(s + p)⊗t₁ᵤ pseudo-Jahn–Teller model: lowest level of a sector

A level |s⟩ (σz = −1) and three degenerate levels |i⟩ (σz = +1) are mixed by three degenerate vibrations aᵢ. Their number of quanta, N = Σaᵢ†aᵢ, has no cut-off, and in units of one quantum
H = N + 0.1σz + 0.4Σᵢ(|s⟩⟨i| + |i⟩⟨s|)(aᵢ + aᵢ†).
Enclose the lowest energy E among the states that H connects to |s⟩ with no quanta.

Bounds are rounded outwards (lower ones down, upper ones up). Gaps, misses and percentage errors come from the printed numbers.

Rotations and reflections leave one state for each N: (Σaᵢ†²)ʲ on the starting state for N = 2j, and Σaᵢ†|i⟩⟨s| on that for N = 2j+1. Raising an |s⟩ state gives Σaᵢaᵢ† = N + 3 as the squared norm, and lowering it gives N. In this chain d(n) = ⟨n|H|n⟩ and β(n) = ⟨n−1|H|n⟩², counting sites from 0.
d(2j) = 2j − 0.1, β(2j) = 0.16(2j).
d(2j+1) = (2j+1) + 0.1 = 2j + 1.1, β(2j+1) = 0.16(2j+3).
Thus d = −0.1, 1.1, 1.9, 3.1, 3.9, 5.1, 5.9, 7.1, … and β = 0, 0.48, 0.32, 0.8, 0.64, 1.12, 0.96, 1.44, ….

For any weight q > 0, a link can lower the energy by at most qψ(n)² + (β/q)ψ(n−1)², by a completed square. So H ≥ diag R, with R(n) = d(n) − q(n) − β(n+1)/q(n+1) and q(0) = 0. The weights q(2j) = 0.4(2j) and q(2j+1) = 0.4(2j+3) give
R(2j) = 2j − 0.1 − 0.4(2j) − 0.4 = 1.2j − 0.5,
R(2j+1) = 2j + 1.1 − 0.4(2j+3) − 0.4 = 1.2j − 0.5.
So R = −0.5, −0.5, 0.7, 0.7, 1.9, … and E ≥ R(0) = −0.5.

Now keep sites 0 to 3 exact. For the tail, q(2j) = 0.64(2j) and q(2j+1) = 0.64(2j+3) give
R(2j) = 2j − 0.1 − 0.64(2j) − 0.25 = 0.72j − 0.35,
R(2j+1) = 2j + 1.1 − 0.64(2j+3) − 0.25 = 0.72j − 1.07.
Beyond site 3, R(n) ≥ R(5) = 0.37 ≥ x = −0.446, so there the pivots of H − x, eliminated inwards by p(n) = d(n) − x − β(n+1)/p(n+1), are at least q(n). From q(4) = 2.56, rounding down:
p(3): 3.546 − 0.64/2.56 → 3.296
p(2): 2.346 − 0.8/3.296 → 2.103
p(1): 1.546 − 0.32/2.103 → 1.393
p(0): 0.346 − 0.48/1.393 → 0.001
All are positive, so E ≥ −0.446. The state ψ = (20, −10, 3, −1) has Σψ² = 510 and Σdψ² = −40 + 110 + 17.1 + 3.1 = 90.2, and the links subtract 2(200√0.48 + 30√0.32 + 3√0.8) ≥ 316.43, so ⟨H⟩ ≤ (90.2 − 316.43)/510 ≤ −0.443.

The coupling lowers the level by S = d(0) − E ≈ 0.345. Each row is a separate certificate, whose pivots keep more digits than the worked ones.
last site kept | lower (pivots) | upper (chain cut there) | gap/S | time
1 | −0.466 | −0.416 | 0.14 | 3 ms
2 | −0.4449 | −0.4416 | 0.0096 | 3 ms
3 | −0.44472 | −0.44447 | 7.2e-4 | 4 ms
4 | −0.4446169 | −0.4446081 | 2.6e-5 | 3 ms
5 | −0.44461547 | −0.44461511 | 1.0e-6 | 3 ms
6 | −0.4446153355 | −0.4446153267 | 2.6e-8 | 3 ms

The bound −0.5 misses by 16% of S, of which 33% is ⟨R⟩ − R(0) and 67% the dropped squares. Uncertified, ⟨N⟩ ≈ 0.227 and ⟨σz⟩ ≈ −0.607.

Second-order perturbation theory about site 0 gives −0.1 − 0.48/1.2 ≈ −0.500, which is too low by 16% of S. Fourth order adds (0.48/1.2²)(0.48/1.2 − 0.32/2) ≈ 0.080, and the sum, −0.420, is too high by 7.1% of S.

With the couplings scaled by λ, new round weights, and the miss and S taken from each row's upper bound:
λ | bound from the least R | E | its miss/S
0.25 | −0.125000 | [−0.124697, −0.124696] | 1.2%
0.5 | −0.20000 | [−0.19553, −0.19552] | 4.7%
1.5 | −0.8200 | [−0.7915, −0.7914] | 4.1%
2 | −1.380 | [−1.207, −1.206] | 16%
3 | −2.350 | [−2.204, −2.203] | 7.0%